Quantum bond vibrations in a C₂₆H₁₆ skeleton with six six-membered rings

In a Su–Schrieffer–Heeger model without Coulomb terms, 26 π electrons in all, each of spin ½, move on 26 carbon atoms, bonded along 1–2–3–4–5–6–7–8–9–10–11–12–13–14–15–16–17–18–1, 4–17, 5–14, 7–12, 9–22–21–20–19–10, 19–26–25–24–23–20. The one-electron matrix h has −t on each of the 31 bonds, and each t is the coordinate of its own untruncated oscillator, with the potential (t − 1)²/κ and the quantum ω. In units of an unstrained bond's hopping, κ = 0.8 and ω = 0.2. Enclose the ground energy E, counted from the free oscillators' zero-point energy.

Bounds are rounded outwards (lower ones down, upper ones up), and both terms of a bond's energy are rounded so as to lower it. The tables' gaps come from the printed numbers.

At t = 1, det(x + h) = (x¹³ − x¹² − 15x¹¹ + 13x¹⁰ + 84x⁹ − 62x⁸ − 224x⁷ + 140x⁶ + 298x⁵ − 157x⁴ − 185x³ + 82x² + 41x − 16)(x¹³ + x¹² − 15x¹¹ − 13x¹⁰ + 84x⁹ + 62x⁸ − 224x⁷ − 140x⁶ + 298x⁵ + 157x⁴ − 185x³ − 82x² + 41x + 16). The occupied Hückel levels are −2.532, −2.387, −2.102, −1.803, −1.557, −1.502, −1.306, −1.294, −1.094, −0.932, −0.711, −0.680, −0.358, which before rounding give −36.517. A Lewis structure that doubles 1–18, 2–3, 4–17, 5–14, 6–7, 8–9, 10–11, 12–13, 15–16, 19–26, 20–23, 21–22, 24–25, at t = 1.8, gives E ≤ −13·2.8 = −36.4.

At any geometry the electrons' energy is at least −tr|X|, with X = h − μ, and tr|X| ≤ tr(A + XA⁻¹X)/2 for every matrix A > 0. That is quadratic in the t's, so H lies above a set of softened harmonic oscillators. For μ = 0 and a diagonal A, each atom adds −A/2. A bond gains −ct², with c the mean of 1/A on its two atoms, and its ground energy is −c/(1 − κc) + (ω/2)(√(1 − κc) − 1).
A = 2.4, as in McClelland's bound, gives E ≥ −26·1.2 − 31(0.625 + 0.0184) = −51.1454. Better, take A = 2.2 on the 16 atoms with two bonds and 2.6 on the ten atoms with three bonds:
eight bonds of type 2–2: c = 5/11, 1 − κc = 7/11, energy −0.7143 − 0.0203
16 bonds of type 2–3: c = 60/143, 1 − κc = 95/143, energy −0.6316 − 0.0185
seven bonds of type 3–3: c = 5/13, 1 − κc = 9/13, energy −0.5556 − 0.0168
So E ≥ −(16·2.2 + 10·2.6)/2 − 8·0.7346 − 16·0.6501 − 7·0.5724 = −50.8852.

From above, relaxing the bonds to t = 1 + κp, with p the bond order, moves the levels to −3.66, −3.46, −3.10, −2.69, −2.33, −2.24, −1.92, −1.89, −1.58, −1.41, −1.15, −1.06, −0.64, at an elastic cost of 8.911. From the unrounded levels, that determinant gives E ≤ −45.374, and mixing in states with one phonon and one electron–hole pair gives E ≤ −45.574 (80 ms). The unrounded levels' HOMO–LUMO gap goes from 0.717 to 1.286. The tables give upper minus lower bound relative to the upper bound's gain over Hückel, here 9.057. The choice A = |X|, with μ at the Fermi level, makes the inequality exact at one geometry. At the relaxed one its diagonal is 2.03, 2.02, 1.99, 2.26, 2.27, 1.88, 2.32, 1.86, 2.30, 2.27, 1.88, 2.32, 1.86, 2.30, 1.97, 1.97, 2.30, 1.98, 2.26, 2.30, 1.97, 1.97, 1.98, 2.03, 2.02, 1.99. The first two rows are worked above, and each later bound is a separate certificate with a full matrix A.
A | E ≥ | gap
a number | −51.1454 | 62%
by number of bonds | −50.8852 | 59%
|X| with every t ≈ 1.47 | −46.565 | 11%
|X| at the relaxed geometry | −46.245 | 7.4%
optimized (0.2 s) | −46.224 | 7.2%

At the relaxed geometry the comparison potential touches the true one and is convex, so for classical nuclei that geometry is the global minimum (to 10⁻⁶ in energy). The optimized A leaves frequencies of 0.61 to 0.83 times ω. Against the determinant it loses 0.850, 2.3% of that in the potential's minimum and 97.7% in zero-point energy, while the phonon admixture gains 0.200. Uncertified:
bonds | Hückel p | relaxed t | mean t in the lower bound
1–2, 24–25 | 0.63 | 1.49 | 1.49
1–18, 23–24 | 0.70 | 1.57 | 1.56
2–3, 25–26 | 0.69 | 1.56 | 1.55
3–4, 19–26 | 0.60 | 1.48 | 1.47
4–5, 10–19 | 0.44 | 1.32 | 1.33
4–17, 19–20 | 0.55 | 1.47 | 1.45
5–6, 10–11 | 0.65 | 1.55 | 1.53
5–14, 9–10 | 0.49 | 1.39 | 1.39
6–7, 11–12 | 0.57 | 1.45 | 1.44
7–8, 12–13 | 0.58 | 1.45 | 1.45
7–12 | 0.47 | 1.39 | 1.38
8–9, 13–14 | 0.63 | 1.54 | 1.52
9–22, 14–15 | 0.49 | 1.34 | 1.36
15–16, 21–22 | 0.78 | 1.67 | 1.64
16–17, 20–21 | 0.49 | 1.34 | 1.35
17–18, 20–23 | 0.58 | 1.47 | 1.46

one change | range of relaxed t | E ≥, relaxed A | E ≥, optimized A | E ≤ | gap
ω = 0.03 | as above | −45.506 | −45.505 | −45.407 | 1.1%
ω = 0.3 | as above | −46.680 | −46.635 | −45.659 | 11%
ω = 0.5 | as above | −47.550 | −47.433 | −45.810 | 17%
ω = 1 | as above | −49.725 | −49.321 | −46.110 | 33%
κ = 0.1 | 1.04 to 1.08 | −37.756 | −37.756 | −37.654 | 9.0%
κ = 0.2 | 1.09 to 1.16 | −38.987 | −38.984 | −38.789 | 8.6%
κ = 0.3 | 1.13 to 1.24 | −40.209 | −40.204 | −39.921 | 8.3%
κ = 1.2 | 1.45 to 2.03 | −51.020 | −50.986 | −50.099 | 6.5%
κ = 1.5 | 1.53 to 2.31 | −54.587 | −54.544 | −53.503 | 6.1%